Choosing N-representability conditions beyond P, Q and G: 8 electrons in 8 orbitals of triplet tetramethyleneethane with its C2–C4–C6–H13 dihedral at 150°

Triplet tetramethyleneethane (C₆H₈, SMILES C=C([CH2])C(=C)[CH2], with its heavy atoms numbered from the left), turned about its C4–C6 bond so that the dihedral C2–C4–C6–H13 is 150° (from 1°). Bond lengths in Å: C4–C5 1.38; C5–H12, C6–H14 1.08. We keep 8 electrons in 8 delocalized ROHF/6-31G* orbitals of the triplet, named by their main parts, and freeze the other 36. Filled in the mean field: 1 = σ(C6–H14) − σ(C5–H12), 2 = σ(C6–H14) + σ(C5–H12), 3 = π(C4–C5). Half filled: 4 = p(C1) − p(C3), 5 = p(C5) + p(C6). Empty: 6 = π*(C4–C5), 7 = σ*(C6–H14) + σ*(C5–H12), 8 = σ*(C6–H14) − σ*(C5–H12).

H = Σ h_pq E_pq + ½ Σ (pq|rs)(E_pq E_rs − δ_qr E_ps), where E_pq = a_p†a_q + b_p†b_q, and a and b annihilate up and down electrons. Our bounds are for this finite model, defined by these rounded integrals, with h_pq = h_qp, (pq|rs) = (qp|rs) = (rs|pq) and all others zero. Repulsion integrals under 15 were replaced by their mean field. All energies are in millihartree.
h11 = −2785, h22 = −2782, h33 = −2454, h44 = −1485, h55 = −2300, h66 = −2148, h77 = −1868, h88 = −1856, h12 = −3, h13 = 10, h14 = 2, h17 = −48, h18 = −135, h23 = −17, h27 = −145, h28 = 63, h34 = 61, h35 = −39, h36 = 59, h45 = 239, h46 = 15, h47 = −3, h48 = −1, h56 = −8, h57 = 2, h58 = 1, h67 = −6, h68 = −9, h78 = −10
(11|11) = 546, (11|22) = 315, (11|33) = 261, (11|44) = 179, (11|55) = 379, (11|66) = 282, (11|77) = 405, (11|88) = 400, (22|22) = 554, (22|33) = 329, (22|44) = 146, (22|55) = 269, (22|66) = 341, (22|77) = 406, (22|88) = 412, (33|33) = 419, (33|44) = 186, (33|55) = 302, (33|66) = 430, (33|77) = 297, (33|88) = 297, (44|44) = 377, (44|55) = 191, (44|66) = 191, (44|77) = 163, (44|88) = 162, (55|55) = 417, (55|66) = 317, (55|77) = 323, (55|88) = 318, (66|66) = 468, (66|77) = 314, (66|88) = 314, (77|77) = 407, (77|88) = 407, (88|88) = 409
(12|12) = 149, (15|15) = 28, (17|17) = 77, (18|18) = 76, (26|26) = 18, (27|27) = 78, (28|28) = 79, (35|35) = 53, (36|36) = 110, (45|45) = 29, (56|56) = 52, (78|78) = 238
(11|12) = 132, (11|13) = −26, (11|34) = −18, (11|35) = 53, (11|45) = −54, (11|56) = −59, (11|67) = 22, (11|68) = 23, (11|78) = 158, (22|12) = −133, (22|35) = −46, (22|36) = −67, (22|45) = −31, (22|56) = 46, (22|78) = −158, (33|12) = −38, (33|13) = 16, (33|18) = 41, (33|27) = 52, (33|28) = −32, (33|35) = −34, (33|36) = 27, (33|45) = −30, (33|56) = 32, (33|67) = −19, (33|68) = −18, (33|78) = −49, (44|12) = 18, (44|36) = 23, (44|45) = 46, (44|78) = 23, (55|12) = 62, (55|17) = 48, (55|18) = 61, (55|27) = 41, (55|34) = −19, (55|35) = 56, (55|45) = −62, (55|56) = −59, (55|78) = 82, (66|12) = −34, (66|13) = 15, (66|18) = 46, (66|27) = 58, (66|28) = −35, (66|35) = −28, (66|36) = 42, (66|45) = −33, (66|56) = 28, (66|67) = −21, (66|68) = −20, (66|78) = −43, (77|36) = −29, (77|45) = −43, (88|36) = −30, (88|45) = −41
(12|13) = −17, (12|35) = 56, (12|36) = 40, (12|56) = −59, (12|68) = 18, (12|78) = 178, (13|78) = −20, (15|58) = 15, (17|18) = 50, (17|28) = 57, (17|35) = 22, (17|56) = −25, (18|27) = 58, (18|45) = −15, (27|28) = −52, (27|36) = −18, (28|35) = 22, (28|36) = 16, (28|56) = −23, (34|78) = −18, (35|36) = 31, (35|56) = −48, (35|78) = 74, (36|56) = −27, (36|78) = 52, (45|56) = 16, (45|78) = −18, (46|78) = 18, (56|78) = −77, (67|78) = 19, (68|78) = 24

How cheaply can we bound the energy E of the lowest triplet to within 2? The variational 2-RDM (two-electron reduced density matrix) lower bound, or bootstrap, is a semidefinite program. Its unknowns are the one- and two-body moments (expectation values), and it minimizes ⟨H⟩ under conditions that the true state meets. The moments that it finds, the minimizer, need not be those of any state. They can be taken real, and averaged over spin rotations. For an open shell, averaging over rotations makes the program smaller but the bound weaker. We start with the sum rules ⟨N⟩ = 8, ⟨E_pq N⟩ = 8⟨E_pq⟩ and ⟨S²⟩ = 2, and with ⟨O†O⟩ ≥ 0 for every O that removes two electrons (the P condition), adds two (Q) or moves one (G). At each step we try further conditions, going on to larger ones, up to a limit, if none gains much. We shortlist them by their results, and from that list keep the cheapest that meets the target, or else the cheapest that gains at least three quarters as much as the best.

For orbital 1, say, α1 = a1†a1, β1 = b1†b1, α1′ = 1 − α1, n1 = E11, m1 = 2 − n1, q1 = n1 − 1, S1 is its spin, and z1, s1 and d1 project on zero, single and double occupation. A configuration lists the number of electrons in each orbital. The upper bound comes from a truncated configuration-interaction (CI) trial state, here multireference CISD (up to two electrons moved from 22211000 or 22111100), at −12041.50. Its main configurations, with their weights rounded down, are 22211000 92.3%, 22111100 3.0%, 22011200 1.8%, 22112000 0.54%, 11211011 0.34%, 22210100 0.20%. We build several such states with the help of full CI, which is affordable here, and pick one with a small error. Full CI also guides the search, by showing how much is left to gain. Numbers are computed in floating point unless they are called proved. Proved bounds are rounded outwards. Unproved energies and gains can be off by 1 in their last digit, as we round them so that they add up. Working uses the printed numbers, an expectation value given without working uses the unrounded moments, and a 0 may be a small number rounded.

Step 1. P, Q and G give −12056.15, which leaves a gap of 14.65. We show a few of the moments, rounded, in units of 10⁻³. We mostly pick ones that differ a lot from the trial state's, or that a test below depends on.
moment | meaning | trial state | minimizer
s5 | orbital 5 singly occupied | 988 | 966
z3 | π(C4–C5) empty | 20 | 38
m3n6 | holes in π(C4–C5) times electrons in π*(C4–C5) | 112 | 154
S3·S4 | spin correlation of π(C4–C5) and orbital 4 | 7 | 18
S3·S5 | spin correlation of π(C4–C5) and orbital 5 | −14 | −20
S4·S6 | spin correlation of orbital 4 and π*(C4–C5) | 5 | 15
E63² | a pair from π(C4–C5) to π*(C4–C5) | −261 | −322
Against the trial state, the minimizer changes the terms of H that move no electrons by +19.7. Among the others, it saves most on moving a pair from π(C4–C5) to π*(C4–C5) (−6.6), then two electrons from orbitals 1 and 2 to orbitals 7 and 8 (−3.8), then an electron from orbital 1 to orbital 8 (−2.8).

Erdahl's T1 condition is ⟨O†O + OO†⟩ ≥ 0 for any sum O of products of three annihilators. The three-body terms cancel. T2 is like T1, but for products of a creator followed by two annihilators. The negative eigenvalues of the whole T1 matrix, over spin orbitals, add up to −641 in those units, with most weight on products of the orbitals 356 (12%), 346 (6%), 157 (4%) and 258 (3%). Those of T2 add up to −2716, led by 3†35 (3%), 6†56 (3%), 3†36 (3%) and 6†36 (2%).

To find the numbered tests, we scan thousands of simple inequalities at the minimizer, and pick a few that it breaks, favouring short ones with a large estimated gain.

(1) While orbital 4 holds one electron, the other orbitals have spin ½ or 3/2, to make 1 in all. Then S4·S = ½(S² + S4² − (S − S4)²) is 1 or −½. So S4·S ≤ s4.
⟨S4·S⟩ = ⟨¾ s4 + S1·S4 + S2·S4 + S3·S4 + S4·S5 + S4·S6 + S4·S7 + S4·S8⟩ = ¾(996) + 4 + 4 + 18 + 240 + 15 + 4 + 4 = 1036
⟨s4 − S4·S⟩ = 996 − 1036 = −40, which is impossible. The trial state gives 0.1.

(2) The spin of orbital 4 can couple to π(C4–C5) only while that holds one electron, and S3·S4 is −¾ in a singlet and ¼ in a triplet. So S3·S4 ≤ ¼ s3.
⟨¼ s3 − S3·S4⟩ = ¼(19) − 18 = −13.25, which is impossible. The trial state gives 3.5. Mixing in 13.25/16.75 ≈ 79% of the trial state would repair it, so alone it can close at most that much of the gap.

(3) An odd number of electrons in π(C4–C5), orbital 5 and π*(C4–C5) leaves a net spin. With Y = m3 − q5 − n6 and T = S3 + S5 + S6, Y + 2Tz is odd, so its square is at least 1, and averaging over rotations gives 3Y² + 4T² ≥ 3.
⟨Y²⟩ = ⟨1 + m3 + n6 + 2 z3 − s5 + 2 d6 − 2 m3q5 − 2 m3n6 + 2 q5n6⟩ = 1000 + 96 + 88 + 2(38) − 966 + 2(36) − 2(16) − 2(154) + 2(−11) = 4
⟨T²⟩ = ⟨¾ s3 + ¾ s5 + ¾ s6 + 2 S3·S5 + 2 S3·S6 + 2 S5·S6⟩ = ¾(19) + ¾(966) + ¾(15) + 2(−20) + 2(3) + 2(−23) = 670
⟨3Y² + 4T² − 3⟩ = 3(4) + 4(670) − 3000 = −308, which is impossible. The trial state gives 17.4.

T2′ extends T2 by letting each of its two squares add its own single annihilators, on any of the same orbitals, to O. Braces limit O to some orbitals. Three sets in braces give the orbitals for each of O's three factors. Doublet or quartet limits O to that spin. We can ask that a few orbitals have a positive reduced density matrix, with only the electron numbers and spins that the other orbitals can complete. Its higher moments are new unknowns, shared with any other condition on those orbitals.
A condition's cost is its number of Lagrange multipliers: one for an equation or inequality, and r(r + 1)/2 for each spin block with r rows, which makes 6304 for P, Q and G. Its least eigenvalue is that of its matrix at the current minimizer, in the moments' units, with a row for each distinct product of operators. Its gain is the rise in the bound when we add it and solve again. A density matrix has a row for each allowed state. Higher moments are chosen to make the least eigenvalue as large as possible, even where kept conditions share them.
To search for good orbitals for a type of condition, we estimate the gains of many choices, solve with up to three of the most promising, and list the best. Other candidates may just take the orbitals of a numbered test. In all we solve with 14 conditions, and list 11.
condition | cost | least eigenvalue | gain
(1) alone | 1 | – | 1.39
(3) alone | 1 | – | 1.47
(2) alone | 1 | – | 0.38
(1) for every choice of orbitals | 8 | – | 1.43
density matrix of {3,4} | 15 | −7.0 | 0.44
density matrix of {3,5,6} | 105 | −1.2 | 2.95
T1 on {4,5}{3,4,6}{3,5,6} | 181 | −19 | 3.82
quartet T2 on {3,5,6,8} | 300 | −18 | 2.02
quartet T2 on {3,5,6}†{1,5,6,7}{3,5,6,7} | 465 | −18 | 1.98
T2′ on {3,4,6}†{3,5}{3,6} | 480 | −18 | 2.61
T2 on {3,4,5,6}†{3,5}{3,6} | 484 | −19 | 3.04
We keep the density matrix of {3,5,6}, and the gap falls to 11.70.

Step 2. The unit is now 10⁻⁴.
moment | meaning | trial state | minimizer
z1 | orbital 1 empty | 45 | 87
m1m2 | holes in orbital 1 times holes in orbital 2 | 36 | 281
m3n6 | holes in π(C4–C5) times electrons in π*(C4–C5) | 1116 | 1387
S4·S6 | spin correlation of orbital 4 and π*(C4–C5) | 49 | 124
E63² | a pair from π(C4–C5) to π*(C4–C5) | −2612 | −2979

The negative eigenvalues of T1 add up to −4896, led by 258 (6%), 157 (5%), 346 (5%) and 158 (4%). Those of T2 add up to −20196, led by 1†15 (2%), 1†28 (2%), 8†17 (2%) and 8†58 (2%).

(4) The spin of orbital 1 can't pair fully with orbitals 5 and 7 at once. They have spin j ≤ 1, and its product with a spin ½ is at least −(j + 1)/2. So S1·(S5 + S7) ≥ −s1.
⟨s1 + S1·S5 + S1·S7⟩ = 27 + (−47) + (−14) = −34, which is impossible. The trial state gives 42. So alone it can close at most 34/76 ≈ 45% of the gap.

(5) This tests the amplitude for moving an electron from π(C4–C5) to orbital 4 with the T1 operators u = a3a5a6 and v = a4a5a6, writing (u,v) for ⟨u†v + vu†⟩.
(u,u) = ⟨α3α5α6 + α3′α5′α6′⟩ = ⟨¼ m3 + ¼ n6 − ¼ m3q5 − ¼ m3n6 + ¼ q5n6 + ⅓ S3·S5 + ⅓ S3·S6 + ⅓ S5·S6⟩ = ¼(955) + ¼(889) − ¼(104) − ¼(1387) + ¼(−38) + ⅓(−138) + ⅓(70) + ⅓(−168) ≈ 0.1
(v,v) = ⟨α4α5α6 + α4′α5′α6′⟩ = ⟨¼ − ¼ q4 − ¼ q5 + ¼ q4q5 + ¼ q4n6 + ¼ q5n6 + ⅓ S4·S5 + ⅓ S4·S6 + ⅓ S5·S6⟩ = 2500 − ¼(40) − ¼(36) + ¼(−52) + ¼(73) + ¼(−38) + ⅓(2309) + ⅓(124) + ⅓(−168) ≈ 3232
(u,v) = ⟨−a4†a3 + a4†a3α5 + a4†a3α6⟩ = ⟨−⅓ E43 + ⅙ E43q5 + ⅙ E43n6 − ⅙ E53E45 − ⅙ E63E46⟩ = −⅓(−536) + ⅙(160) + ⅙(−51) − ⅙(−156) − ⅙(5) = 222
For O = 20u − v, (O,O) = 400(0.1) + 3232 − 40(222) = −5608, which is impossible. The trial state gives 1562.

We solve with 14 conditions, and list 9.
condition | cost | least eigenvalue | gain
(4) alone | 1 | – | 0.08
T1 on {5}{6}{3,4} | 13 | −15 | 0.27
T2 on {1,8}†{5}{1,2,7} | 99 | −53 | 0.60
(4) for every choice of orbitals | 168 | – | 0.09
T1 on {4,5}{3,4,6}{3,5,6} | 181 | −160 | 1.22
quartet T2 on {1,5,7,8} | 300 | −56 | 0.66
T2′ on {1,7,8}†{5}{1,2,7} | 451 | −62 | 0.92
quartet T2 on {1,2,3,5,8}†{1,7,8}{2,7,8} | 465 | −34 | 0.87
T1 on {1,5,8}{2,5,7}{5,7,8} | 520 | −66 | 1.92
We keep T1 on {1,5,8}{2,5,7}{5,7,8}, and the gap falls to 9.78.

Step 3.
moment | meaning | trial state | minimizer
z2 | orbital 2 empty | 50 | 88
m1n6 | holes in orbital 1 times electrons in π*(C4–C5) | 8 | 220
S2·S6 | spin correlation of orbital 2 and π*(C4–C5) | 0 | 22
S4·S6 | spin correlation of orbital 4 and π*(C4–C5) | 49 | 134
E63² | a pair from π(C4–C5) to π*(C4–C5) | −2612 | −2981

The negative eigenvalues of T1 add up to −3777, led by 346 (6%), 356 (5%), 167 (4%) and 168 (3%). Those of T2 add up to −15338, led by 4†36 (2%), 3†35 (2%), 6†46 (2%) and 5†36 (1%).

(6) The spin of π*(C4–C5) can couple to orbital 2 only while that holds one electron. So S2·S6 ≤ ¼ s2.
⟨¼ s2 − S2·S6⟩ = ¼(38) − 22 = −12.5, which is impossible. The trial state gives 11.4. So alone it can close at most 12.5/23.9 ≈ 52% of the gap.

We solve with 27 conditions, and list 12. From a long list like this one we also drop some at random, but never the best of all.
condition | cost | least eigenvalue | gain
(6) alone | 1 | – | 0.03
(6) for every choice of orbitals | 56 | – | 0.08
T1 on {4,5}{3,4,6}{3,5,6} | 181 | −155 | 1.18
quartet T2 on {2,6,7,8} | 300 | −22 | 0.21
T1 on {5,6}{3,4,5}{3,4,6,7} | 480 | −156 | 1.16
T2′ on {3,6}†{4,5}{3,5,6} | 520 | −114 | 0.43
T1 on {3,4,5,6,7} | 875 | −158 | 1.37
density matrix of {3,4,5,6} | 943 | −5.1 | 1.52
T2 on {3,4,6}†{3,4,6}{3,4,5,6} | 1206 | −140 | 0.67
density matrices of {2,6,7,8} and {3,4,5,6} | 1886 | −5.1 | 2.60
T2′ on {3,4,5,6}†{3,5,6}{3,4,5,6} | 2646 | −221 | 1.26
T1 on {1,3,4,5,6,7} | 2695 | −160 | 1.71
We keep the density matrices of {2,6,7,8} and {3,4,5,6}, and the gap falls to 7.18.

Step 4.
moment | meaning | trial state | minimizer
m1m3 | holes in orbital 1 times holes in π(C4–C5) | 9 | 178
m1n6 | holes in orbital 1 times electrons in π*(C4–C5) | 8 | 191
n6n8 | electrons in π*(C4–C5) times electrons in orbital 8 | 10 | 149
E63² | a pair from π(C4–C5) to π*(C4–C5) | −2612 | −2870
E81E72 | electrons from orbital 1 to orbital 8 and from orbital 2 to orbital 7 | −616 | −751
Against the trial state, the minimizer changes the terms of H that move no electrons by +13.8. Among the others, it saves most on moving a pair from π(C4–C5) to π*(C4–C5) (−2.8), then two electrons from orbitals 1 and 2 to orbitals 7 and 8 (−2.1), then two electrons from orbitals 1 and 5 to π*(C4–C5) and orbital 7 (−1.9).

The negative eigenvalues of T1 add up to −2220, led by 167 (4%), 356 (3%), 168 (3%) and 157 (3%). Those of T2 add up to −9000, led by 5†36 (2%), 3†16 (2%), 4†36 (1%) and 1†15 (1%).

We solve with 14 conditions, and list 8.
condition | cost | least eigenvalue | gain
quartet T2 on {1,2,7,8} | 300 | −7.3 | 0.11
T1 on {1,2}{1,7,8}{1,3,4,5} | 973 | −36 | 0.52
T2 on {1,2}†{3,4,5}{1,2,4,5} | 991 | −30 | 0.15
T1 on {1,3,4,5,6,7} | 2695 | −43 | 0.34
T2′ on {1,2,7,8} | 2928 | −17 | 0.25
T2 on {1,2,3,4,5,6,7}†{1,2}{1,5,7,8} | 6790 | −41 | 0.93
T1 on {1,2,3,5,6,7,8} | 6958 | −48 | 2.10
quartet T2 on {1,2,3,5,6,8}†{1,3,5,6,7,8}{2,3,5,6,7,8} | 8001 | −28 | 0.75
We keep T1 on {1,2,3,5,6,7,8}, and the gap falls to 5.08.

Step 5.
moment | meaning | trial state | minimizer
m1m3 | holes in orbital 1 times holes in π(C4–C5) | 9 | 115
m1n6 | holes in orbital 1 times electrons in π*(C4–C5) | 8 | 114
m1n8 | holes in orbital 1 times electrons in orbital 8 | 128 | 198
m2n7 | holes in orbital 2 times electrons in orbital 7 | 136 | 209
E81E72 | electrons from orbital 1 to orbital 8 and from orbital 2 to orbital 7 | −616 | −743

The negative eigenvalues of T1 add up to −697, led by 147 (6%), 248 (6%), 148 (6%) and 247 (6%). Those of T2 add up to −3160, led by 4†36 (3%), 2†14 (2%), 2†24 (2%) and 8†17 (2%).

(7) This tests the amplitude for moving two electrons from orbitals 2 and 7 to orbitals 1 and 8 with the T1 operators u = a2b4a7, v = a1b4a8, w = a2b4a8 and x = a2a4b7.
(u,u) = ⟨α2β4α7 + α2′β4′α7′⟩ = ⟨¼ m2 + ¼ n7 − ¼ m2q4 − ¼ m2n7 + ¼ q4n7 − ⅓ S2·S4 + ⅓ S2·S7 − ⅓ S4·S7⟩ = 27
(v,v) = ⟨α1β4α8 + α1′β4′α8′⟩ = ⟨¼ m1 + ¼ n8 − ¼ m1q4 − ¼ m1n8 + ¼ q4n8 − ⅓ S1·S4 + ⅓ S1·S8 − ⅓ S4·S8⟩ = 25
(w,w) = ⟨α2β4α8 + α2′β4′α8′⟩ = ⟨¼ m2 + ¼ n8 − ¼ m2q4 − ¼ m2n8 + ¼ q4n8 − ⅓ S2·S4 + ⅓ S2·S8 − ⅓ S4·S8⟩ = 21
(x,x) = ⟨α2α4β7 + α2′α4′β7′⟩ = ⟨¼ m2 + ¼ n7 − ¼ m2q4 − ¼ m2n7 + ¼ q4n7 + ⅓ S2·S4 − ⅓ S2·S7 − ⅓ S4·S7⟩ = 45
(u,v) = ⟨a1†a8†a7a2⟩ = ⟨⅙ E12E87 − ⅙ E82E17⟩ = −28
(u,w) = ⟨−a8†a7α2′ + a8†a7β4⟩ = ⟨⅓ E87 − ⅙ E87m2 + ⅓ E87q4 − ⅙ E82E27 + ⅙ E47E84⟩ = 19
(u,x) = ⟨−a4†b7†b4a7⟩ = ⟨⅔ S4·S7⟩ = 12
(v,w) = ⟨−a2†a1 + a2†a1β4 + a2†a1α8⟩ = ⟨−⅙ E21 + ⅓ E21q4 + ⅙ E21n8 + ⅙ E41E24 − ⅙ E81E28⟩ = 3
(v,x) = 0
(w,x) = ⟨−a8†b4†b7a4⟩ = ⟨−⅙ E87 − ⅙ E87q4 − ⅓ E47E84⟩ = −1
For O = 6u + 5v − 4w − x, (O,O) = 36(27) + 25(25) + 16(21) + 45 + 60(−28) − 48(19) − 12(12) − 40(3) − 10(0) + 8(−1) = −886, which is impossible. The trial state gives 131.

We solve with 13 conditions, and list 10.
condition | cost | least eigenvalue | gain
(7) alone | 1 | – | 0.06
T1 on {4}{1,2}{7,8} | 46 | −23 | 0.18
quartet T2 on {1,2,4,5,7,8} | 4095 | −3.9 | 0.06
T2 on {1,2,3,4,5,6,7}†{1,2}{1,5,7,8} | 6790 | −33 | 0.33
quartet T2 on {1,2,3,4,5,6,7,8}†{1,3,5,7,8}{2,3,5,7,8} | 7260 | −8.8 | 0.14
T2′ on {2,4,6,7,8}†{1,2,4}{1,2,7,8} | 7363 | −28 | 0.51
T2′ on {1,2,4,7,8} | 10455 | −28 | 0.31
quartet T2 on {1,2,4,5,6,7,8} | 10878 | −9.3 | 0.13
all of T1 | 15792 | −40 | 1.29
quartet T2 | 25200 | −14 | 0.36
We keep all of T1, and the gap falls to 3.79.

Step 6.
moment | meaning | trial state | minimizer
m3 | holes in π(C4–C5) | 810 | 892
m1m2 | holes in orbital 1 times holes in orbital 2 | 36 | 117
m1n6 | holes in orbital 1 times electrons in π*(C4–C5) | 8 | 64
E63² | a pair from π(C4–C5) to π*(C4–C5) | −2612 | −2763
E81E72 | electrons from orbital 1 to orbital 8 and from orbital 2 to orbital 7 | −616 | −728

The negative eigenvalues of T2 add up to −723, led by 4†36 (5%), 8†17 (3%), 7†28 (3%) and 8†18 (3%).

We solve with 7 conditions, and list 6.
condition | cost | least eigenvalue | gain
T2′ on {1,2,5,6,7,8}†{2,7,8}{1,2,7,8} | 5919 | −14 | 0.09
T2′ on {2,4,6,7,8}†{1,2,4}{1,2,7,8} | 7363 | −6.9 | 0.09
quartet T2 on {1,2,3,5,6,7,8} | 10878 | −2.2 | 0.03
quartet T2 | 25200 | −2.4 | 0.05
T2′ on {3,4,5,6,7,8} | 30201 | −23 | 0.24
T2 on {1,2,3,4,5,6,7,8}†{2,4,7,8}{1,4,6,7,8} | 37204 | −30 | 0.51
The last addition has cut the gain of quartet T2 from 0.36 to 0.05. We keep T2 on {1,2,3,4,5,6,7,8}†{2,4,7,8}{1,4,6,7,8}, and the gap falls to 3.28.

Step 7.
moment | meaning | trial state | minimizer
m3 | holes in π(C4–C5) | 810 | 883
n6 | electrons in π*(C4–C5) | 756 | 812
m1n6 | holes in orbital 1 times electrons in π*(C4–C5) | 8 | 56
E63² | a pair from π(C4–C5) to π*(C4–C5) | −2612 | −2753
E81E72 | electrons from orbital 1 to orbital 8 and from orbital 2 to orbital 7 | −616 | −718
Against the trial state, the minimizer changes the terms of H that move no electrons by +7.5. Among the others, it saves most on moving a pair from π(C4–C5) to π*(C4–C5) (−1.6), then two electrons from orbitals 1 and 2 to orbitals 7 and 8 (−1.0), then two electrons from orbital 1 and π(C4–C5) to orbitals 5 and 7 (−0.7).

The negative eigenvalues of T2 add up to −288, led by 5†36 (7%), 4†36 (4%), 1†28 (3%) and 8†18 (3%).

condition | cost | least eigenvalue | gain
quartet T2 on {1,2,3,5,6,7,8} | 10878 | −3.0 | 0.05
quartet T2 | 25200 | −3.2 | 0.07
T2′ on {3,4,5,6,7,8} | 30201 | −7.8 | 0.07
We keep quartet T2, and the gap falls to 3.21.

In one more step we solve with 1 condition, but the one that we would keep narrows the gap by only 2%. We stop without it.

These seven additions cost 87665, and fall short of the target. Leaving out each addition in turn would lose 0.00, 0.00, 0.27, 0.00, 0.42, 0.53 and 0.07. For comparison, P, Q and G would leave 4.33 with all of T1 at a cost of 15792, or 1.70 with all of T2′ at a cost of 164856.

For the member of the multiplet with Sz = S, which S₊ annihilates, instead of the average over rotations, P, Q and G alone would cost 18200 and leave an energy gap of 5.82.

For the conditions that we kept, the Lagrange multipliers write H as a constant plus terms with nonnegative expectation values (a sum-of-squares certificate, too long to print). Rounding them and the trial state, checking in exact arithmetic and rounding the result outwards proves −12044.72 ≤ E ≤ −12041.49.
Evaluating the certificate in the trial state shows where the remaining gap is, rounded so as to add up: 0.24 in P, 0.22 in Q, 1.02 in G, 0.02 in the density matrix of {3,5,6}, 0.19 in the density matrices of {2,6,7,8} and {3,4,5,6}, 0.84 in all of T1, 0.58 in T2 on {1,2,3,4,5,6,7,8}†{2,4,7,8}{1,4,6,7,8} and 0.10 in quartet T2. The other conditions have under 0.01 each. Full CI gives −12042.88, so 1.38 of the gap is the trial state's own error.